Weighted clusters for the spin-1 bilinear-biquadratic model on the NbO net, b = −0.5

Spins 1 sit on the infinite NbO net (a cubic net of square-planar sites). Its 3D cell has three sites (A1 to A3), and A2(−1,−1,0) is A2 shifted by (−1,−1,0) cells. Each cell's six bonds are equivalent, with J = 1: A1–A2, A1–A2(−1,−1,0), A1–A3(−1,0,0), A1–A3(0,0,1), A2–A3, A2–A3(0,1,1).
H = Σ J [Sᵢ·Sⱼ + b (Sᵢ·Sⱼ)²] counts each bond once, with b = −0.5 and ħ = 1. Bound the ground-state energy per site, e.

Bounds are rounded outwards (lower ones down, upper ones up). Unless stated otherwise, gaps and percentages come from the printed numbers.

Let c be the mean of ⟨S·S⟩ over the bonds and q that of ⟨(S·S)²⟩ over the bonds. Then e = 2c − q. One bond has S·S = −2, −1, 1 at total spin 0, 1, 2, with levels −4, −1.5, 0.5. Term by term, e ≥ −2 × 4 = −8.0000.

Any state bounds e from above. These repeat a unit along the given cell vectors, perhaps with commuting or disjoint gates on top, so that interval arithmetic can evaluate them on the infinite lattice.
optimized unit | repeated by | e ≤
six unentangled spins | (1,1,0) (1,0,1) (0,1,1) | −4 + 10⁻⁶
two 9-site clusters | (2,0,0) (1,1,2) (0,1,−1) | −4.2659
two 9-site clusters joined by six 3-site gates | (2,0,0) (1,1,2) (0,1,−1) | −4.4103

For Anderson's cluster bound, spread one cell's total couplings, 6 for c and −3 for q, over the matching terms in a cluster, to make an operator W. Averaged over its symmetry copies, ⟨W⟩ = 3e in the ground state, so e ≥ λ/3 for its lowest eigenvalue λ. The weights can be tuned, and other terms added with weights that cancel over equivalent places, since neither changes that average. These are six of 21 clusters tried with tuned weights, each the best trade-off of bound and simplicity in its size range, except V, picked as a weaker contrast:
I, A1 with three of its four neighbours: A1, A2(−1,−1,0), A3(−1,0,0), A3(0,0,1)
II, A1 with its four neighbours: A1, A2, A3(−1,0,0), A3(0,0,1), A2(−1,−1,0)
III, A1 with its four neighbours and two further sites: A1, A2(−1,−1,0), A2, A3(−1,0,0), A3(0,0,1), A3(−1,−1,0), A3(−1,0,1)
IV, a bond with its six neighbours: A1, A2, A1(1,1,0), A2(−1,−1,0), A3, A3(−1,0,0), A3(0,0,1), A3(0,1,1)
V, an octagon: A1, A2, A1(1,1,0), A3(0,1,0), A1(0,1,−1), A2(−1,0,−1), A1(−1,0,−1), A3(−1,0,0)
VI, a bond with its six neighbours and two further sites: A1, A2, A1(1,1,0), A3(−1,0,0), A3(0,0,1), A2(−1,−1,0), A3, A3(0,1,1), A3(−1,−1,0), A3(−1,0,1)

The table has certified lower bounds on e, with the number of free weights in brackets. The gap is from a row's best bound to the best trial state's energy, relative to 3.0770, that state's depth below the infinite-temperature energy −4/3.
cluster | sites | bonds | equal weights | tuned weights | added pair terms | added four-site terms | gap | seconds
I | 4 | 3 | −5.1488 | −5.1488 (2) | none free | none free | 24% | <0.1
II | 5 | 4 | −4.8453 | none free | none free | none free | 14% | <0.1
III | 7 | 6 | −5.0240 | −4.8397 (6) | −4.8269 (14) | −4.8261 (25) | 14% | 2
IV | 8 | 7 | −4.9009 | −4.8354 (4) | −4.8248 (8) | −4.8248 (13) | 13% | 1
V | 8 | 8 | −5.4250 | none free | none free | none free | 33% | 0.1
VI | 10 | 9 | −4.9517 | −4.7839 (10) | −4.7009 (32)* | not run | 9.4% | 54
A * marks a search that stopped early. On VI, tuned weights close 31% of the gap from −4.9517 and added pair terms 15%. The 7 sites of III beat the 8 of V by 0.5989.

Number the sites of VI from 1 to 10. Each row's terms share its weight evenly.
for | terms | equal weight | mean in a ground state of that W | tuned weight
c | 1–2 | 2/3 | −0.871 | 1.7
c | 1–4, 1–5 | 4/3 | −1.389 | 1.4
c | 1–6 | 2/3 | −0.870 | 1.1
c | 2–3 | 2/3 | −1.285 | 0.5
c | 2–7, 2–8 | 4/3 | −1.285 | 1
c | 6–9, 6–10 | 4/3 | −1.429 | 0.3
q | 1–2 | −1/3 | 1.960 | −0.5
q | 1–4, 1–5 | −2/3 | 2.632 | −0.9
q | 1–6 | −1/3 | 1.974 | −0.4
q | 2–3 | −1/3 | 2.475 | −0.3
q | 2–7, 2–8 | −2/3 | 2.475 | −0.6
q | 6–9, 6–10 | −2/3 | 2.739 | −0.3
Equal weights let c be −1.429 on 6–9 but −0.870 on the equivalent 1–6. Tuning gives these two terms the weights 0.15 and 1.1, and both means become −1.216 in a mixture of the tuned W's lowest states. For total Sᶻ = 0, 1, 2, 3, 4, W's lowest levels are −14.3537, −14.3537, −14.3537, −14.0443, −13.6097, and no other sector goes below the least of them. With these rounded weights, interval Cholesky factorization proves W ≥ −14.3538, so e ≥ −4.7846. The table's −4.7839 comes from a separate certificate, with the weights tuned to seven decimals.

That optimum still tells apart operators that the lattice makes equivalent. Added terms equalize the sets (a), (b) and (c) in turn, each the best of up to four tried, using ten of the 22 further free weights.
set | added terms | mean just before its turn | weight
(a) | S·S on 1–7, 1–8 | 0.918 | −0.718
(a) | S·S on 1–9, 1–10 | 0.844 | −0.552
(a) | S·S on 2–4, 2–5 | 0.950 | 0.73
(a) | S·S on 3–7, 3–8 | 0.989 | 0.922
(a) | S·S on 4–6, 5–6 | 0.958 | −0.382
(b) | S·S on 1–3 | 0.889 | −0.689
(b) | S·S on 2–6 | 0.891 | −0.581
(b) | S·S on 4–5 | 0.988 | 0.419
(b) | S·S on 7–8 | 0.989 | 0.484
(b) | S·S on 9–10 | 0.989 | 0.367
(c) | S·S on 2–9, 2–10 | −0.909 | 0.818
(c) | S·S on 3–4, 3–5 | −1.071 | −0.322
(c) | S·S on 6–7, 6–8 | −1.017 | −0.496
The twelve earlier weights are now 1.465, 1.401, 0.303, 0.796, 2.011, 0.024, −0.691, −0.628, −0.547, −0.377, −0.562, −0.195. With this rounding, W ≥ −14.1053, so e ≥ −4.7018, a gain of 0.0828. With unrounded weights, the three steps bring 60%, 31% and 9% of the gain. The table's −4.7009 comes from a separate certificate, with all 32 free weights tuned to seven decimals.

The best lower bound is the table's entry for VI with added pair terms, whose certificate isn't printed. So −4.7009 ≤ e ≤ −4.4103, which is 0.4103 to 0.7009 below the unentangled state's −4. Diagonalizing 12 sites with periods (1,1,2) (1,−1,0) (0,1,−1) gives an uncertified −4.7076, which the lower bound rules out for the infinite lattice.
uncertified mean | optimum of cluster VI | best trial state | difference × coefficient in e
c | −1.1946 | −1.1103 | 0.1686
q | 2.3110 | 2.1898 | 0.1212
The last column adds up to 0.2898, which differs from cluster VI's gap of 0.2906 as its optimum's means are only approximate.

Retuning cluster IV, without added terms, at other values of b gives these bounds, beside its uncertified means:
b | e ≥ | c | q
−1.1 | −7.7133 | −1.20 | 2.42
−0.9 | −6.7483 | −1.21 | 2.41
−0.7 | −5.7885 | −1.22 | 2.39
−0.3 | −3.8913 | −1.24 | 2.35
−0.1 | −2.9597 | −1.25 | 2.31
0.3 | −1.1574 | −1.23 | 2.18
Used as a trial state at another b, the original ground state has energy e + (2q)(b + 0.5), which can't be below that row's bound. Since e ≤ −4.4103, b = 0.3 gives q ≥ (−1.1574 + 4.4103)/1.6 ≥ 2.033 and b = −1.1 gives q ≤ (−7.7133 + 4.4103)/(−1.2) ≤ 2.753.